Three proposed lower bounds for Ac³⁶⁺

In atomic units and in the continuum, 53 electrons around a fixed charge 89 have H = Σ (pᵢ²/2 − 89/rᵢ) + Σ 1/rᵢⱼ, with 1378 pairs. E is the lowest energy.
Test these claims.
(a) 1/rᵢⱼ ≥ 1/(rᵢ + rⱼ) ≥ (1/rᵢ + 1/rⱼ)/4 reduces the nuclear charge by 52/4, and filling shells gives E ≥ −76²·(2 + 8/4 + 18/9 + 25/16)/2.
(b) Bazley's projection gives a pair a repulsion of at least 1424/35, from ⟨r₁₂⟩ = 35/1424. With 1378 pairs added to the bare shells, E ≥ −(7921/2)·(2 + 8/4 + 18/9 + 25/16) + 1378·1424/35.
(c) Two electrons in the bare 1s orbital repel by at least 1424/35, from ⟨r₁₂⟩ = 35/1424. Adding that to the bare shells, E ≥ −(7921/2)·(2 + 8/4 + 18/9 + 25/16) + 1424/35.

Final and intermediate bounds are rounded outwards (lower ones down, upper ones up). Gaps come from the printed bounds.

1. A trial state. For this bound, take the filling 1s² 2p⁶ 2s² 3d¹⁰ 3s² 3p⁶ 4f¹⁴ 4s² 4p⁶ 4d³, which needn't be the atom's own. Average over determinants and drop exchange. By Newton's theorem each pair repels by at most ⟨1/r⟩ of its later member, so each subshell sees a point charge Z* and can be hydrogenic. Within a nodeless one there is a further factor 1 − C(4n, 2n)/16ⁿ, at most 5/8 for 1s, 0.73 for 2p, 0.78 for 3d and 0.81 for 4f. Some combination of hydrogenic 3d and 4d is orthogonal to the 3d already chosen, and serves as 4d with energy at most −Z*²/32; likewise for 2s, 3s, 3p, 4s and 4p.
1s²: Z* = 89 − 5/16 = 88.6875, energy −2·88.6875²/2 ≤ −7865
2p⁶: Z* = 89 − 2 − 2.5·0.73 = 85.175, energy −6·85.175²/8 ≤ −5441
2s²: Z* = 89 − 8 − 0.5 = 80.5, energy −2·80.5²/8 ≤ −1620
3d¹⁰: Z* = 89 − 10 − 4.5·0.78 = 75.49, energy −10·75.49²/18 ≤ −3165
3s²: Z* = 89 − 20 − 0.5 = 68.5, energy −2·68.5²/18 ≤ −521
3p⁶: Z* = 89 − 22 − 2.5 = 64.5, energy −6·64.5²/18 ≤ −1386
4f¹⁴: Z* = 89 − 28 − 6.5·0.81 = 55.735, energy −14·55.735²/32 ≤ −1359
4s²: Z* = 89 − 42 − 0.5 = 46.5, energy −2·46.5²/32 ≤ −135
4p⁶: Z* = 89 − 44 − 2.5 = 42.5, energy −6·42.5²/32 ≤ −338
4d³: Z* = 89 − 50 − 1 = 38, energy −3·38²/32 ≤ −135
The sum is −21965, and rounding up, E ≤ −21960.

2. A bound that holds. Without repulsion the levels −7921/(2n²) fill as 2, 8, 18, 25, so E ≥ −(7921/2)·(2 + 8/4 + 18/9 + 25/16) = −958441/32 ≥ −29960.

3. The claims.
(a) comes to −21850 (rounded down), and is false: the trial state lies at least 110 below it. The second inequality is reversed: at the radii 1/89 and 16/89 its sides are 5.24 and 23.6.
(b) comes to 26110 (rounded down), and is false: the trial state lies at least 48070 below it. The projection only counts pairs with both electrons in 1s, and at most one of the 1378 is there.
(c) comes to −29920 (rounded down), and is sound. Bazley's projection gives Σ 1/rᵢⱼ ≥ (1424/35)n↑n↓ for the 1s occupations, and avoiding it by a move to n = 4 costs 118815/32.

Result: −29920 ≤ E ≤ −21960. Relative to the trial state's total binding, 21960, the gaps are 36.4% (no repulsion) and 36.2% (claim (c)).